Handy–Bessis bounds for the double well x⁸ − 2x⁶

A particle on the whole line has H = p² + V, with V = x⁸ − 2x⁶ and ħ = 2m = 1. V has local minima of −1.69 at x ≈ ±1.22; a local maximum of 0 at x = 0. Bound the lowest level, E₀.

Bounds, including derived ones, are rounded outwards (lower ones down, upper ones up). Widths come from the printed numbers.

The lowest state has no node, so μₜ = ∫xᵗψ dx are the moments of a positive measure. For a test function h, (H − E)h = R with
  R = −h″ + (x⁸ − 2x⁶ − E)h.
At E = E₀, ∫Rψ dx = 0. Taking h = xᵗ for even t gives
  μₜ₊₈ − 2μₜ₊₆ − Eμₜ − t(t − 1)μₜ₋₂ = 0
With μ₀ = 1, in terms of E, μ₂, μ₄ and μ₆,
  μ₈ = E + 2μ₆
  μ₁₀ = 2 + 2E + Eμ₂ + 4μ₆
  μ₁₂ = 4 + 4E + 12μ₂ + 2Eμ₂ + Eμ₄ + 8μ₆
  μ₁₄ = 8 + 8E + 24μ₂ + 4Eμ₂ + 30μ₄ + 2Eμ₄ + 16μ₆ + Eμ₆
  μ₁₆ = 16 + 16E + E² + 48μ₂ + 8Eμ₂ + 60μ₄ + 4Eμ₄ + 88μ₆ + 4Eμ₆

Their Hankel matrix must be positive. For instance,
  μ₄μ₈ − μ₆² = Eμ₄ + 2μ₄μ₆ − μ₆² ≥ 0
  μ₆μ₁₀ − μ₈² = −E² + 2μ₆ − 2Eμ₆ + Eμ₂μ₆ ≥ 0
Where that fails, some h has R > 0, which the integral above forbids at E₀. At E = −0.2,
  h = x⁶ − 7x⁴ + 2x² + 44
  h″ = 30x⁴ − 84x² + 4
  R = x¹⁴ − 9x¹² + 16x¹⁰ + 40x⁸ − 87.8x⁶ − 31.4x⁴ + 84.4x² + 4.8
R is positive, with minimum 2.7 at x ≈ ±1.20. As h > 0 too, the local energy E + R/h exceeds E, and E₀ > −0.2 (Barta).
At E = 1.3,
  h = x⁶ − 20x⁴ + 150x² − 260
  h″ = 30x⁴ − 240x² + 300
  R = x¹⁴ − 22x¹² + 190x¹⁰ − 560x⁸ + 518.7x⁶ − 4x⁴ + 45x² + 38
R is positive, with minimum 38 at x = 0. Here h changes sign at x ≈ ±1.56. Kept only where h < 0, so that hR < 0, the test function is a trial state of energy below E, so E₀ < 1.3.
The table has the best bounds found as more moments are used, each with an exactly checked h. Diagonalization guides the search for E. The interval's width is relative to the first excitation energy, E₁ − E₀ ≈ 1.98.

moments up to | largest parity block | E₀ | width | seconds
x⁸ | 3 | ≥ −1.70 | — | 0.02
x¹⁰ | 3 | ≥ −1.70 | — | 0.02
x¹² | 4 | ≥ −1.37 | — | 0.02
x¹⁴ | 4 | [0.03, 1.04] | 0.51 | 0.03
x¹⁶ | 5 | [0.29, 0.89] | 0.30 | 0.03
x²⁰ | 6 | [0.37, 0.60] | 0.12 | 0.03
x²⁴ | 7 | [0.492, 0.532] | 0.020 | 0.04
x²⁸ | 8 | [0.5047, 0.5127] | 0.0040 | 0.05
x³² | 9 | [0.5082, 0.5098] | 8.1×10⁻⁴ | 0.06
x⁴⁰ | 11 | [0.50898, 0.509052] | 3.6×10⁻⁵ | 0.1

Any positive factor may multiply both the measure and the test function, which changes the recursion. With moments up to x²⁰, and factors scaled to the diagonalized state's size:

factor | E₀ | width
exp(−0.2x²) | [0.35, 0.551] | 0.10
exp(−0.5x²) | [0.41, 0.553] | 0.072
exp(−1.3x²) | [0.472, 0.65] | 0.090
exp(−0.1x⁴) | [0.44, 0.521] | 0.041
exp(−0.3x⁴) | [0.502, 0.521] | 0.0096
exp(−0.6x⁴) | [−0.46, 0.60] | 0.54

With the factor exp(−0.3x⁴),
  R = −h″ + 2.4x³h′ + (x⁸ − 3.44x⁶ + 3.6x² − E)h
  μₜ₊₈ − 3.44μₜ₊₆ + 1.2(2t + 3)μₜ₊₂ − Eμₜ − t(t − 1)μₜ₋₂ = 0
At E = 0.43,
  h = x⁸ − 20x⁶ + 130x⁴ − 100x² + 445
  h′ = 8x⁷ − 120x⁵ + 520x³ − 200x
  h″ = 56x⁶ − 600x⁴ + 1560x² − 200
  R = x¹⁶ − 23.44x¹⁴ + 198.8x¹² − 524.4x¹⁰ + 428.57x⁸ + 137.8x⁶ − 295.9x⁴ + 85x² + 8.65
R is positive, with minimum 6.2 at x ≈ ±0.793. Also h > 0, so E₀ > 0.43.
At E = 0.57,
  h = x⁸ + 40x⁶ − 213x⁴ + 198x² − 704
  h′ = 8x⁷ + 240x⁵ − 852x³ + 396x
  h″ = 56x⁶ + 1200x⁴ − 2556x² + 396
  R = x¹⁶ + 36.56x¹⁴ − 350.6x¹² + 953.52x¹⁰ − 665.69x⁸ − 468.64x⁶ + 584.61x⁴ − 91.26x² + 5.28
R is positive, with minimum 1.4 at x ≈ ±0.298. Here h changes sign at x ≈ ±2.14, so E₀ < 0.57.

moments up to | E₀ with this factor | width | seconds
x⁸ | ≥ −5.79 | — | 0.02
x¹⁰ | [−0.80, 1.62] | 1.2 | 0.03
x¹² | [0.28, 1.62] | 0.68 | 0.03
x¹⁴ | [0.28, 0.58] | 0.15 | 0.03
x¹⁶ | [0.45, 0.549] | 0.050 | 0.03
x²⁰ | [0.502, 0.521] | 0.0096 | 0.04
x²⁴ | [0.5085, 0.5100] | 7.6×10⁻⁴ | 0.05
x²⁸ | [0.50879, 0.50912] | 1.7×10⁻⁴ | 0.05
x³² | [0.5090341, 0.509055] | 1.1×10⁻⁵ | 0.07
x⁴⁰ | [0.50903715, 0.50903745] | 1.5×10⁻⁷ | 0.1

E₀ is concave in the coefficient of x⁸ in V, with slope ⟨x⁸⟩. The same method gives E₀ ≥ 0.4958661 at 0.99 and E₀ ≥ 0.5217921 at 1.01. The chords to E₀ ≤ 0.50903745 at 1 put ⟨x⁸⟩ in [1.275, 1.318], and diagonalization gives 1.296.

Perturbation theory about the oscillator 6.76x², whose lowest state is exp(−1.3x²), multiplies that state by 1 + h₁ + h₂ + …, with
  h₁ = (9389157x² + 414375x⁴ + 287300x⁶ − 329550x⁸)/13709280
Its partial sums, of the terms as rounded, compare with the best bounds on E₀ as follows.

order | energy term | sum | (sum − nearer bound)/(E₁ − E₀)
0 and 1 | ≈ 1.230 | 1.230 | 0.36
2 | ≈ −0.380 | 0.850 | 0.17
3 | ≈ −0.106 | 0.744 | 0.12
4 | ≈ −1.860 | −1.116 | −0.82
5 | ≈ 75.682 | 74.566 | 37

Let E* be the lowest level for odd states. With test functions x exp(−0.3x⁴) h,
  R = −h″ + (2.4x³ − 2x⁻¹)h′ + (x⁸ − 3.44x⁶ + 6x² − E)h
  μₜ₊₈ − 3.44μₜ₊₆ + 1.2(2t + 5)μₜ₊₂ − Eμₜ − t(t + 1)μₜ₋₂ = 0
  μ₈ = E − 6μ₂ + 3.44μ₆
  μ₁₀ = (3750 + 2150E − 12900μ₂ + 625Eμ₂ − 6750μ₄ + 7396μ₆)/625
  μ₁₂ = (322500 + 184900E − 796900μ₂ + 53750Eμ₂ − 580500μ₄ + 15625Eμ₄ + 392306μ₆)/15625
At E = 2.35,
  h = x⁸ − 13x⁶ + 50x⁴ − 61x² + 147
  h′ = 8x⁷ − 78x⁵ + 200x³ − 122x
  h″ = 56x⁶ − 390x⁴ + 600x² − 122
  R = x¹⁶ − 16.44x¹⁴ + 94.72x¹² − 207.8x¹⁰ + 89.29x⁸ + 232.87x⁶ − 230.3x⁴ + 25.35x² + 20.55
R is positive, with minimum 1.7 at x ≈ ±0.834. Also h > 0, so E* > 2.35.
At E = 2.55,
  h = x⁶ − 4.9x⁴ + 6.7x² − 17.5
  h′ = 6x⁵ − 19.6x³ + 13.4x
  h″ = 30x⁴ − 58.8x² + 13.4
  R = x¹⁴ − 8.34x¹² + 23.556x¹⁰ − 20.148x⁸ − 18.79x⁶ + 42.855x⁴ − 24.085x² + 4.425
R is positive, with minimum 0.093 at x ≈ ±0.683. Here h changes sign at x ≈ ±2.07, so E* < 2.55.
Moments up to x⁴⁰ put E* in [2.48933502, 2.48933549], and E* − E₀ in [1.98029757, 1.98029834].